Stability against breakup of a biexciton with hole mass 1.5 and electron masses 2 and 1 in a plane

Four point charges move in a continuous plane, with H = Σ pᵢ²/2mᵢ + Σᵢ<ⱼ qᵢqⱼ/rᵢⱼ and ħ = 1. Particles 1 to 4 have charges −1, +1, +1, −1 and masses 2, 1.5, 1.5, 1. E is the bottom of the spectrum, at zero total momentum, with identical particles symmetric in space. Labels such as 12 name groups of particles. Is there a bound state, and by how much?

All bounds are rounded outwards (lower ones down, upper ones up), with T and the required −V rounded up. Percentages come from the printed numbers and, except the first trial function's, are rounded down.

By the HVZ theorem the continuum starts at the lowest breakup into two fragments. A trial energy proves binding only against lower bounds on those. A fragment with no attraction counts as 0, and a pair with attraction −g/r and ν = 1/mᵢ + 1/mⱼ has −2g²/ν. Triples are bounded below by a verified local energy (Barta) or by their pairs. Upper bounds come from Gaussians or from their own breakups. Rounded outwards:
12, 13: g = 1, ν = 7/6, energy [−1.7143, −1.7142]
24, 34: g = 1, ν = 5/3, energy −1.2
123: [−1.9315, −1.9159], at least 11% below its pair 12
124, 134: [−1.7476, −1.7376], at least 1.3% below its pair 12
234: [−1.3664, −1.3562], at least 13% below its pair 24

The breakups, up to symmetry, are:
fragments | their charges | energy
12 + 34 | 0, 0 | [−2.9143, −2.9142]
123 + 4 | +1, −1 | [−1.9315, −1.9159]
124 + 3 | −1, +1 | [−1.7476, −1.7376]
234 + 1 | +1, −1 | [−1.3664, −1.3562]
14 + 23 | −2, +2 | 0
The lowest is 12 + 34.

A first trial function is exp(−Σ aᵢⱼrᵢⱼ²), with a₁₂ = a₁₃ = 0.52, a₂₄ = a₃₄ = 0.23 and the rest zero. Its kinetic energy is Σaν ≈ (2 × 0.52 × 7/6 + 2 × 0.23 × 5/3) ≈ 1.98. Each ⟨1/r⟩ is √(2π/Ω), where Ω is the pair's resistance in a network of conductances aᵢⱼ: Ω₁₂ = Ω₁₃ = 1.628, Ω₁₄ = 3.135, Ω₂₃ = 2.667, Ω₂₄ = Ω₃₄ = 2.841. The potential energy is −2 × 1.965 + 1.416 + 1.535 − 2 × 1.487 ≈ −3.95. The total, about −1.97, is 32% short of −2.9143.

Sums of such Gaussians, symmetrized and with every aᵢⱼ locally optimized as a random search adds terms, under a growing cap on their widths, give in ball arithmetic the upper bounds U. Margins are relative, and rounded down.
Gaussians | U | margin below −2.9143 | seconds
1 | −2.35 | −19.4% | 0.03
3 | −2.88 | −1.18% | 0.09
8 | −3.11 | 6.71% | 0.3
20 | −3.1799 | 9.11% | 1
60 | −3.1944 | 9.61% | 2.8
200 | −3.1956 | 9.65% | 12

U first passes −2.9143 with eight Gaussians. The system is bound, by at least 0.281. A separate splitting of H into triples gives E ≥ −3.734, so the binding energy is at most 0.820.

In the last trial state (⟨1/r⟩ is rounded so as to raise the energy, and ⟨r⟩ is uncertified):
pairs | qᵢqⱼ | ⟨1/r⟩ | ⟨r⟩ | ⟨r⟩ of the pair alone
12, 13 | −1 | 2.5358 | 0.868 | 0.583
14 | +1 | 1.2265 | 1.27 | –
23 | +1 | 1.2649 | 1.23 | –
24, 34 | −1 | 1.9053 | 1.06 | 0.833
Its potential energy is thus V ≤ −6.3908, and its kinetic energy is found to be T ≤ 1.6085/m₁ + 1.2035/m₂ + 1.2035/m₃ + 0.78684/m₄. For other masses the same state, best dilated, gives E ≤ −V²/(4T). That proves binding if it's below each breakup whose fragments don't have opposite charges, since a 1/r tail binds any that do. For example:
change | T | E ≤ | those breakups ≥ | verdict
m₁ × 0.8 | 3.3969 | −3.005 | −2.749 (12 + 34) | bound
m₁ × 1.25 | 3.0350 | −3.364 | −3.075 (12 + 34) | bound
m₂ × 0.8 | 3.3964 | −3.006 | −2.806 (13 + 24) | bound
m₂ × 1.25 | 3.0353 | −3.363 | −3.136 (12 + 34) | bound
m₄ × 0.8 | 3.3925 | −3.009 | −2.758 (12 + 34) | bound
m₄ × 1.25 | 3.0384 | −3.360 | −3.078 (12 + 34) | bound
m₂ and m₃ × 0.8 | 3.5970 | −2.838 | −2.591 (12 + 34) | bound
m₂ and m₃ × 1.25 | 2.8749 | −3.551 | −3.240 (12 + 34) | bound
At the original masses it's enough that −V ≥ 6.1037 > √(4 × 3.1958 × 2.9143). The repulsions add up to at most 2.492 and can only raise thresholds, so they could all be 11% stronger.